Weighted clusters for a compass-type model on the kagome lattice with bonds across the hexagons, K = (0.8, 1)

Spins 1/2 with Pauli matrices σ = (X, Y, Z) sit on the infinite kagome lattice with bonds across the hexagons. Its 2D cell has three sites (A1 to A3), and A2(1,−1) is A2 shifted by (1,−1) cells. Each cell's nine bonds form two symmetry classes:
class 1, K₁ = 0.8: x-bonds A1–A2(1,−1), A1–A3(0,−1), A2–A3(−1,0); y-bonds A1–A2, A1–A3, A2–A3 (making a connected net)
class 2, K₂ = 1: z-bonds A1–A1(1,0), A2–A2(0,1), A3–A3(1,−1) (diameters of the hexagons, making chains)
H = Σ K σᵞᵢσᵞⱼ counts each bond once. Here γ is the bond's own axis. Bound the ground-state energy per site, e.

Bounds are rounded outwards (lower ones down, upper ones up). Gaps and percentages come from the printed numbers.

Let k₁, k₂ be the means of ⟨σᵞσᵞ⟩ over each class. Then e = 1.6 k₁ + k₂. A symmetry that permutes the bonds' axes permutes X, Y and Z with them, by a rotation that includes time reversal if the permutation is odd. A site's half of its bonds splits by axis into anticommuting sums, with norms (0.8, 0.8, 1) at A1. Their squares add, so e ≥ −√(0.8² + 0.8² + 1²) ≥ −1.5100.

Any state bounds e from above. These repeat a unit along the given cell vectors, perhaps with commuting or disjoint gates on top, so that interval arithmetic can evaluate them on the infinite lattice.
optimized unit | repeated by | e ≤
twelve unentangled spins | (2,0) (0,2) | −1 + 10⁻⁶
twelve spins with 36 commuting gates exp(−iθSᶻSᶻ), one a bond, in local axes | (2,0) (0,2) | −1.1282
one 12-site cluster | (2,−2) (1,1) | −1.0920
one 12-site cluster joined by three 4-site gates | (2,0) (0,2) | −1.1159

For Anderson's cluster bound, spread one cell's total couplings, 4.8 for k₁ and 3 for k₂, over the matching terms in a cluster, to make an operator W. Averaged over its symmetry copies, ⟨W⟩ = 3e in the ground state, so e ≥ λ/3 for its lowest eigenvalue λ. The weights can be tuned, and other terms added with weights that cancel over equivalent places, since neither changes that average. These are six of 48 clusters tried with tuned weights, each the best trade-off of bound and simplicity in its size range, except III, picked as a weaker contrast:
I, A1 with four of its six neighbours: A1, A2, A3, A2(1,−1), A1(−1,0)
II, A1 with five of its six neighbours: A1, A2, A3, A2(1,−1), A3(0,−1), A1(−1,0)
III, a square with two of its twelve neighbours: A1, A2, A2(0,−1), A1(−1,0), A3(−1,0), A3(0,−1)
IV, A1 with its six neighbours and two further sites: A1, A2, A3, A2(1,−1), A3(0,−1), A1(−1,0), A2(0,−1), A3(−1,0), A1(1,0)
V, a class-2 bond with nine of its ten neighbours: A1, A1(1,0), A2(1,−1), A2(1,0), A3, A3(1,−1), A2, A2(2,−1), A3(0,−1), A3(1,0), A1(−1,0)
VI, a class-2 bond with nine of its ten neighbours and one further site: A1, A1(1,0), A2(1,−1), A2(1,0), A3, A3(1,−1), A2, A2(2,−1), A3(0,−1), A3(1,0), A1(−1,0), A2(0,−1)

The table has certified lower bounds on e, with the number of free weights in brackets. The gap is from a row's best bound to the best trial state's energy, relative to that energy's magnitude, 1.1282.
cluster | sites | bonds by class | equal weights | tuned weights | added pair terms | added four-site terms | gap | seconds
I | 5 | 4+1 | −1.4771 | −1.2707 (3) | −1.2707 (18) | −1.2707 (28) | 13% | 0.1
II | 6 | 6+1 | −1.5334 | −1.2161 (2) | −1.2161 (12) | −1.2161 (36) | 7.8% | 0.3
III | 6 | 6+3 | −1.4538 | none free | none free | none free | 29% | 0.1
IV | 9 | 10+4 | −1.2675 | −1.1941 (6) | −1.1941 (40) | not run | 5.8% | 1
V | 11 | 14+4 | −1.2528 | −1.1691 (8) | −1.1691 (61) | not run | 3.6% | 7
VI | 12 | 16+5 | −1.2449 | −1.1660 (19) | not run | not run | 3.4% | 11
On VI, tuned weights close 68% of the gap from −1.2449. The 5 sites of I beat the 6 of III by 0.1831.

Number the sites of V from 1 to 11. Each row's terms share its weight evenly.
for | terms | equal weight | mean in a ground state of that W | tuned weight
k₁ | 1–3, 1–5 | 24/35 | −0.045 | 1.36
k₁ | 1–7, 1–9 | 24/35 | −0.115 | 1.36
k₁ | 2–4, 2–6 | 24/35 | −0.026 | 0.78
k₁ | 2–8, 2–10 | 24/35 | −0.201 | 0.77
k₁ | 3–6, 4–5 | 24/35 | −0.346 | 0.01
k₁ | 3–9, 5–7 | 24/35 | −0.521 | 0.34
k₁ | 4–10, 6–8 | 24/35 | −0.521 | 0.18
k₂ | 1–2 | 0.75 | −0.913 | 2.08
k₂ | 1–11 | 0.75 | −0.969 | 0.89
k₂ | 3–4, 5–6 | 1.5 | −0.753 | 0.03
Equal weights let k₁ be −0.521 on 4–10 but −0.026 on the equivalent 2–4. Tuning gives these two terms the weights 0.090 and 0.39, and both means become −0.195 in a mixture of the tuned W's lowest states. With these rounded weights, interval Cholesky factorization proves W ≥ −3.5077, so e ≥ −1.1693. The table's −1.1691 comes from a separate certificate, with the weights tuned to seven decimals.

The best lower bound is the table's entry for VI with tuned weights, whose certificate isn't printed. So −1.1660 ≤ e ≤ −1.1282, which is 0.1282 to 0.1660 below the unentangled state's −1. Diagonalizing 15 sites with periods (2,−3) (1,1) gives an uncertified −0.8837, which the upper bound rules out for the infinite lattice.
uncertified mean | optimum of cluster VI | best trial state | difference × coefficient in e
k₁ | −0.1927 | −0.1420 | 0.0811
k₂ | −0.8576 | −0.9011 | −0.0435
The last column adds up to 0.0376, which differs from cluster VI's gap of 0.0378 owing to rounding.

Retuning cluster V, without added terms, at other values of K₁ gives these bounds, beside its uncertified means:
K₁ | e ≥ | k₁ | k₂
0.2 | −1.0107 | −0.05 | −0.99
0.4 | −1.0437 | −0.11 | −0.96
0.6 | −1.0979 | −0.16 | −0.91
1 | −1.2530 | −0.23 | −0.80
1.2 | −1.3482 | −0.25 | −0.75
1.6 | −1.5602 | −0.28 | −0.67
Used as a trial state at another K₁, the original ground state has energy e + (2k₁)(K₁ − 0.8), which can't be below that row's bound. Since e ≤ −1.1282, K₁ = 1.6 gives k₁ ≥ (−1.5602 + 1.1282)/1.6 ≥ −0.270 and K₁ = 0.4 gives k₁ ≤ (−1.0437 + 1.1282)/(−0.8) ≤ −0.105.